Lower bounds from smaller clusters, for a biexciton with hole masses 3 and 1 and electron masses 2 and 1.5 in a plane

Four point charges move in a continuous plane, with H = Σ pᵢ²/2mᵢ + Σᵢ<ⱼ qᵢqⱼ/rᵢⱼ and ħ = 1. Particles 1 to 4 have charges +1, −1, −1, +1 and masses 3, 2, 1.5, 1. E is the bottom of the spectrum, at zero total momentum. Labels such as 12 name groups of particles. Bound E by splitting H.

Bounds are rounded outwards (lower ones down, upper ones up), with each ν in the sums over pairs rounded down. Gaps, and percentages of them, come from the printed numbers.

If H is split into pieces, E is at least the sum of their ground energies. An attraction −g/r with kinetic energy νk²/2, where the momentum k is conjugate to the separation, has the ground energy −2g²/ν. An isolated pair has ν = 1/mᵢ + 1/mⱼ:
attracting pairs | g | ν | energy alone
12 | 1 | 5/6 | −2.4
13 | 1 | 1 | −2
24 | 1 | 1.5 | −4/3
34 | 1 | 5/3 | −1.2

Drop the repulsions (14, 23) and divide each particle's kinetic energy equally among its attractions. Rounded down, the pairs get ν₁₂ = 5/12; ν₁₃ = 0.5; ν₂₄ = 0.75; ν₃₄ = 5/6, so E ≥ −2[1/(5/12) + 1/0.5 + 1/0.75 + 1/(5/6)] ≥ −13.867. Better, particle 1 gives 0.62 to 12 and 0.38 to 13; 2 gives 0.84 to 12 and 0.16 to 24; 3 gives 0.75 to 13 and 0.25 to 34; 4 gives 0.54 to 24 and 0.46 to 34. Then ν₁₂ = ν₁₃ = ν₃₄ = 0.6266; ν₂₄ = 0.62, and E ≥ −2[3 × 1/0.6266 + 1/0.62] ≥ −12.802.

At zero total momentum p₁ can be eliminated, and any combination Σcₙpₙ with cⱼ − cᵢ = 1 (and c₁ = 0) is conjugate to the separation of i and j. A semidefinite program picks
k₁₂ = p₂ + 0.3p₃ + 0.514p₄, ν₁₂ = 0.712
k₁₃ = 0.238p₂ + p₃ + 0.443p₄, ν₁₃ = 0.799
k₂₄ = −0.257p₂ + 0.136p₃ + 0.743p₄, ν₂₄ = 0.98
k₃₄ = 0.104p₂ − 0.34p₃ + 0.66p₄, ν₃₄ = 1.023
To three decimals, Σνk² is 0.833p₂² + 0.999p₃² + 1.332p₄² + 0.667p₂·p₃ + 0.667p₂·p₄ + 0.666p₃·p₄, and twice the kinetic energy is 0.833p₂² + p₃² + 1.333p₄² + 0.667p₂·p₃ + 0.667p₂·p₄ + 0.667p₃·p₄. Unrounded, the latter minus the former is positive semidefinite. So E ≥ −2[1/0.712 + 1/0.799 + 1/0.98 + 1/1.023] ≥ −9.308.

A triple can also keep part of a repulsion. Each takes a positive part of the kinetic form, which fixes its three ν (rounded here, with their shares of the isolated values; the rest of each is spent in triples that lack that pair). Its energy is at least inf (hφ)/φ for its Hamiltonian h and any φ > 0 (Barta). Here log φ is a polynomial of 255 terms in compactified distances, and Bernstein expansions verify the infimum. With optimized shares:
123: potential −0.6/r₁₂ − 0.7/r₁₃ + 0.76/r₂₃, with ν₁₂ = 0.4724 (57%), ν₁₃ = 0.6203 (62%), ν₂₃ = 0.2608 (22%). Its pair 13 alone would have −1.580, and the triple is above −1.6644.
124: potential −0.4/r₁₂ − 0.72/r₂₄ + 0.59/r₁₄, with ν₁₂ = 0.3441 (41%), ν₂₄ = 0.8704 (58%), ν₁₄ = 0.2507 (19%). Its pair 24 alone would have −1.191, and the triple is above −1.2236.
134: potential −0.3/r₁₃ − 0.64/r₃₄ + 0.41/r₁₄, with ν₁₃ = 0.3364 (34%), ν₃₄ = 0.8930 (54%), ν₁₄ = 0.2068 (16%). Its pair 34 alone would have −0.9174, and the triple is above −0.9425.
234: potential −0.28/r₂₄ − 0.36/r₃₄ + 0.24/r₂₃, with ν₂₄ = 0.4457 (30%), ν₃₄ = 0.5698 (34%), ν₂₃ = 0.0528 (4.5%). Its pair 34 alone would have −0.4549, and the triple is above −0.6349, by a smaller φ of 71 terms.
So E ≥ −1.6644 − 1.2236 − 0.9425 − 0.6349 ≥ −4.466.

From above, 200 correlated Gaussians give E ≤ −3.819, in ball arithmetic. Relative to that energy:
pieces | E ≥ | gap | seconds
pairs, equal shares | −13.867 | 263% | –
pairs, tuned shares | −12.802 | 235% | –
pairs, mixed momenta | −9.308 | 144% | 0.05
triples | −4.466 | 17% | 250
Thus −4.466 ≤ E ≤ −3.819, from the row for triples. Triples close 88% of the gap that pairs leave.

The rest is uncertified. The triples' own trial energies add up to −4.358, so up to about 17% of their gap comes from bounding them, and the rest from the splitting. With the repulsions dropped, the best triples would give about −8.98. In the Gaussian state the repulsion is 1.39 (14) and 1.48 (23), or 52% of the pairs' gap of 5.489. Each triple's mean in that state exceeds its bound. The last column is the loss, relative to |E|, of the best splitting without that triple and its copies.
triple | mean | excess, over all copies | loss without it
123 | −1.5097 | 0.1547 | 21%
124 | −1.0433 | 0.1803 | 13%
134 | −0.7899 | 0.1526 | 8.6%
234 | −0.4762 | 0.1587 | 4.8%

The relaxations' optimal ⟨1/r⟩, beside the Gaussian state's:
pairs | coupling | pairs' optimum | triples' optimum | Gaussians
12 | −1 | 5.62 | 3.6 | 3.89
13 | −1 | 5.01 | 2.9 | 2.57
14 | +1 | dropped | 1.2 | 1.39
23 | +1 | dropped | 1.2 | 1.48
24 | −1 | 4.08 | 2.3 | 1.91
34 | −1 | 3.91 | 2.3 | 2.13